Second-order bounds on the dipole moment μ_z of HSC⁺

HSC⁺ lies in the yz plane, with z pointing from S to C and H on the +y side. It has S–H = 1.41 Å, S–C = 1.62 Å and ∠HSC = 77°. Ĥ is the Coulomb Hamiltonian of 8 electrons (14 more are frozen) in 8 orbitals: 7a′² 8a′² 9a′² 2a″² of Hartree–Fock (RHF) in cc-pVDZ, and the 4 virtual combinations closest to the STO-3G space. Its rounded integrals define a finite-basis problem, not the continuum one. Energies are in Eh, with totals counted from E(RHF) = −435.526 Eh. The Fock levels are 7a′ −1.022 (50% on S), 8a′ −0.880 (61% on S), 9a′ −0.766 (73% on C), 2a″ −0.752 (74% on S), 10a′ −0.174 (91% on C), 3a″ −0.169 (74% on C), 11a′ −0.002 (49% on S) and 12a′ 0.210 (51% on S). Percentages are uncertified weights of orbitals on atoms and, below, of vectors in excitations i → a of the RHF determinant (only the largest are listed).

ψ is the lowest of 924 ¹A′ states (in Cs), and A is the dipole moment μ_z, Σqz over all charges q, about the centre of nuclear charge (in D). Operators are projected on these states. Enclose ⟨A⟩ in ψ with a width quadratic in the error of the trial states φ: configuration interaction truncated by excitation rank. A sharp floor under the second level may be used. Bounds are rounded outwards. Widths are taken from the printed bounds; other table entries, intermediate steps and diagnostics use unrounded values.

As exceptions, shares of the width and ratios quoted in the text come from the printed numbers. The bound s on the sine of φ's angle to ψ is rounded up.

The one-electron matrix of A has the rounded eigenvalues −7.74, −5.68, −5.53, −2.36, 0.42, 1.79, 2.04, 3.99, and the frozen electrons add 7.89. Filling the unrounded ones from either end with 4 pairs gives A₋ = −34.8 ≤ A ≤ A₊ = 24.4. The second ¹A′ level (92% 9a′ → 10a′), rounded down, is β = 0.099. A verified Cholesky factorization of Ĥ − β plus a rank-one term proves that only ψ lies below it (this step needs the whole matrix, and is not timed below). Let E and a be the means in φ, r = (Ĥ − E)φ, σ = ‖r‖ and f = (A − a)φ. By Temple and Eckart, the sine of φ's angle to ψ is at most s = σ/√(σ² + (β − E)²).

For x ⊥ φ, subtracting [Ĥ, |x⟩⟨φ| − |φ⟩⟨x|] from A leaves ⟨A⟩ unchanged since ψ is an eigenstate (the hypervirial theorem). In φ, the mean becomes a′ = a − 2⟨r, x⟩ and the spread ρ = ‖f − Kx‖, where K is Ĥ − E projected off φ. Splitting ψ along and across φ then puts ⟨A⟩ between a′ ∓ 2sρ + s²(A∓ − a′ ∓ 2σ‖x‖), and solving Kx ≈ f removes the term linear in s.

CISDTQ5 has E = −0.0914 and σ = 0.01252, so s = 0.01252/√(0.01252² + 0.1904²) ≈ 0.0657. It has a = −0.756, ‖f‖ = 5.772 and ⟨r, f⟩ = 5.26×10⁻⁵. On f, K has mean 0.69850 and root mean square 0.72441, so the best multiple is x = (0.69850/0.72441²) f = 1.33 f, with ρ = 5.772×√(1 − (0.69850/0.72441)²) ≈ 1.5. With x minimizing ρ among m vectors f, Kf, …:
m | ms | ρ | ‖x‖ | a′ | 2sρ | lower | upper
0 | – | 5.77 | 0 | −0.756 | 0.757 | −1.7 | 0.2
1 | 3 | 1.53 | 7.68 | −0.756 | 0.201 | −1.11 | −0.44
2 | 6 | 0.977 | 8.50 | −0.758 | 0.128 | −1.04 | −0.52
4 | 10 | 0.465 | 9.23 | −0.756 | 0.0610 | −0.97 | −0.58
8 | 15 | 0.0847 | 9.65 | −0.757 | 0.0111 | −0.92 | −0.63
16 | 21 | 0.00559 | 9.69 | −0.757 | 0.000734 | −0.91 | −0.64
32 | 32 | 8.85×10⁻⁷ | 9.69 | −0.757 | 1.16×10⁻⁷ | −0.91 | −0.64

At m = 8 the bounds are −0.757 − 0.0111 − 0.00430×(34.04 + 0.24) and −0.757 + 0.0111 + 0.00430×(25.16 + 0.24). The two terms in ρ are then 7.7% of the width, against 80% at m = 0. The last x is 52% 2a″ → 3a″, 13% 8a′ → 10a′ and 12% 9a′ → 12a′, and its largest contributions to a′ − a are −0.00019 (7a′² 9a′² 2a″² → 10a′² 3a″² 12a′²), −0.00016 (8a′² 9a′² 2a″² → 3a″² 11a′² 12a′²) and −0.00012 (7a′² 9a′² 2a″² → 10a′² 3a″² 11a′ 12a′).

Diagonalization gives −0.7569, from which these errors are counted. Each row uses the first m within 15% of its best width, and the last column divides its width by 0.459, the distance from RHF's −0.298 to the uncertified true −0.757 (A₋ or A₊ marks a bound no better than that):
φ | dimension | σ | s | error of a | of the last a′ | width at m = 0 | m used | lower | upper | relative width
RHF | 1 | 0.326 | 0.957 | 0.46 | −0.41 | 59 | 0 | A₋ | A₊ | 130
CISD | 87 | 0.127 | 0.572 | −0.12 | 0.011 | 34 | 4 | −14 | 10 | 52
CISDT | 299 | 0.0904 | 0.437 | 0.047 | −0.0013 | 23 | 4 | −9 | 5 | 31
CISDTQ | 625 | 0.0297 | 0.155 | −0.0039 | 0.00073 | 5.1 | 8 | −1.7 | −0.1 | 3.5
CISDTQ5 | 837 | 0.0125 | 0.0657 | 0.00073 | 3.5×10⁻⁵ | 1.9 | 8 | −0.92 | −0.63 | 0.63
CISDTQ56 | 913 | 0.00212 | 0.0112 | −5.9×10⁻⁵ | 2.4×10⁻⁶ | 0.27 | 16 | −0.7613 | −0.7536 | 0.017

For RHF the commutator gains less than 15%. From CISD to CISDTQ56, s falls 51-fold, the plain width 130-fold and the corrected one 3100-fold. The RHF value, −0.29791, is first excluded by CISDTQ5, and CISDTQ56 proves that correlation in this space lowers ⟨A⟩ by 0.4556 to 0.4634 D. ⟨A⟩ is negative, as CISDTQ is the first to prove. Of the uncertified shift, −0.459, changes of occupation (chiefly 8a′ −0.037, 9a′ −0.061, 2a″ −0.059, 10a′ +0.057 and 3a″ +0.076) supply −0.310. The other −0.149 is off-diagonal, A_pq times the density matrix, with its largest terms from 2a″–3a″ (2×3.19×(−0.0788) ≈ −0.50), 9a′–12a′ (2×2.75×0.0547 ≈ 0.30) and 7a′–9a′ (2×3.95×0.0177 ≈ 0.14).

Changing S–C from 1.62 Å, with new orbitals, CISDTQ56 gives:
S–C | RHF | range | s | m | ρ | a′ | lower | upper
1.40 Å | −1.59 | [−30.6, 21.6] | 0.0069 | 16 | 0.0023 | −1.8394 | −1.8408 | −1.8382
1.90 Å | 1.38 | [−39.8, 28.5] | 0.024 | 16 | 0.0063 | 0.556 | 0.532 | 0.573
2.20 Å | 2.73 | [−45.1, 33.9] | 0.041 | 16 | 0.014 | 1.62 | 1.54 | 1.68
2.60 Å | 2.82 | [−52.2, 43.3] | 0.063 | 16 | 0.082 | 1.95 | 1.72 | 2.12

So ⟨A⟩ rises at each step from 1.40 Å to 2.60 Å, and it has opposite signs at 1.62 Å and 1.90 Å.